35 particles with the logarithmic repulsion −ln r in a periodic 2D cell

35 identical classical particles lie in a periodic cell of area 35, which is a 1 : √2 rectangle. They and their images interact by v(r) = −ln r, in a uniform neutralizing background. Enclose e₀, the least value of the energy per particle e.

Bounds, including those on the frustration, are rounded outwards (lower ones down, upper ones up). Gaps come from the printed bounds.

The edges are 4.975, 7.035, and the wave exp(2πik·x) with indices (n₁ n₂) has k² = q/49.497, where q = 2n₁² + n₂². Take Ewald's split v = s + w with s = ½E₁(πr²), and let a hat denote the Fourier transform. Then e = b + ½ Σ s(r) + ½ Σ m ŵ(k). The first sum is over a particle's partners and images, averaged over particles, and the second over k ≠ 0, with m = |Σ exp(2πik·x)|²/1225. The constant is b = [−ŝ(0) − w(0)]/2 = −0.680486. Both sums are nonnegative, so e₀ ≥ −0.6805.

A Bravais lattice fits if its reciprocal basis has integer indices with determinant ±35. The best found are:
basis | q | first three r (partners) | ½ Σ s | ½ Σ m ŵ | e, at most
(5 0) (2 −7) | 50, 57 | 1.005 (2), 1.073 (2), 1.163 (2) | 0.00965 | 0.01198 | −0.65885
(0 7) (5 3) | 49, 59 | 0.995 (2), 1.092 (2), 1.155 (2) | 0.00976 | 0.01214 | −0.65858
(0 7) (5 2) | 49, 54 | 0.995 (2), 1.044 (2), 1.231 (2) | 0.01026 | 0.01282 | −0.65740
(5 0) (1 7) | 50, 51 | 1.005 (2), 1.015 (2), 1.279 (2) | 0.01059 | 0.01326 | −0.65663
None of 304 numerical descents beats the first.

Following Delsarte and Yudin, move a function g(x) = Σ g_k cos(2πk·x)/35 from the first sum to the second. Both stay nonnegative if g lies below s summed over images and g_k ≥ −ŵ(k), and the bound rises by [g₀ − g(0)]/2. Linear programs find g, and Taylor bounds on boxes prove the inequality. Gaps are relative to the 0.0216 between b and the upper bound. Unused waves have g_k = 0, so their ½ Σ m ŵ is dropped, which is listed for the best trial on the same scale. The relaxed (dual) optimum can give an unused wave an impossible m ≤ −0.002, and the first with k² < 5.5 is named.
q up to | waves | lower bound | gap | dropped | violated | seconds
16 | 32 | −0.6792 | 94% | 55% | m(2 3) = −0.60 | 0.1
33 | 74 | −0.6734 | 67% | 55% | m(3 4) = −0.46 | 0.2
54 | 124 | −0.6711 | 57% | 25% | m(5 4) = −0.027 | 0.5
108 | 246 | −0.66039 | 7.1% | under 0.1% | m(4 9) = −0.11 | 0.6
166 | 370 | −0.66017 | 6.1% | under 0.1% | m(1 13) = −0.014 | 0.6
249 | 560 | −0.66016 | 6.1% | under 0.1% | m(0 16) = −0.035 | 0.96
So −0.66016 ≤ e₀ ≤ −0.65885.

Some waves of the best certificate, with m averaged over those related by symmetry (uncertified; 0 means zero within the solvers' tolerance):
indices | number | q | k | ŵ | ŵ + g_k | m, relaxed | m, trial
(0 1) | 2 | 1 | 0.142 | 7.39 | 7.40 | 0 | 0
(1 0) | 2 | 2 | 0.201 | 3.47 | 3.47 | 0 | 0
(1 1) | 4 | 3 | 0.246 | 2.17 | 2.17 | 0 | 0
(4 3) | 4 | 41 | 0.910 | 0.0142 | 0.00429 | 0 | 0
(3 5) | 4 | 43 | 0.932 | 0.0120 | 0.00308 | 0 | 0
(2 6) | 4 | 44 | 0.943 | 0.0110 | 0.00273 | 0 | 0
(4 4) | 4 | 48 | 0.985 | 0.00780 | 0.00082 | 0 | 0
(0 7) | 2 | 49 | 0.995 | 0.00717 | 0.00019 | 0 | 0
(5 0) | 2 | 50 | 1.005 | 0.00659 | 0 | 0.013 | 1
(1 7) | 4 | 51 | 1.015 | 0.00607 | 0 | 0.15 | 0
(5 1) | 4 | 51 | 1.015 | 0.00607 | 2.3×10⁻⁶ | 0 | 0
(3 6) | 4 | 54 | 1.044 | 0.00474 | 0 | 0.073 | 0
(5 2) | 4 | 54 | 1.044 | 0.00474 | 0 | 0.22 | 0
(2 7) | 4 | 57 | 1.073 | 0.00371 | 0 | 0.10 | 0.50
(4 5) | 4 | 57 | 1.073 | 0.00371 | 0 | 0.41 | 0
(5 3) | 4 | 59 | 1.092 | 0.00316 | 0 | 0.28 | 0
(0 8) | 2 | 64 | 1.137 | 0.00212 | 0 | 0.12 | 0
(1 8) | 4 | 66 | 1.155 | 0.00181 | 0 | 0.20 | 0
(5 4) | 4 | 66 | 1.155 | 0.00181 | 8.4×10⁻⁵ | 0 | 0
(3 7) | 4 | 67 | 1.163 | 0.00167 | 5.6×10⁻⁵ | 0 | 0.50
Over all waves, and from unrounded values, the trial's ½ Σ (ŵ + g_k) m is 4% of the gap, with 4% from (3 7), and its pairs' s − g is the rest.

The infinite triangular crystal has e = −0.660559. This cell provably frustrates it, by between 0.00039 and 0.0018 per particle.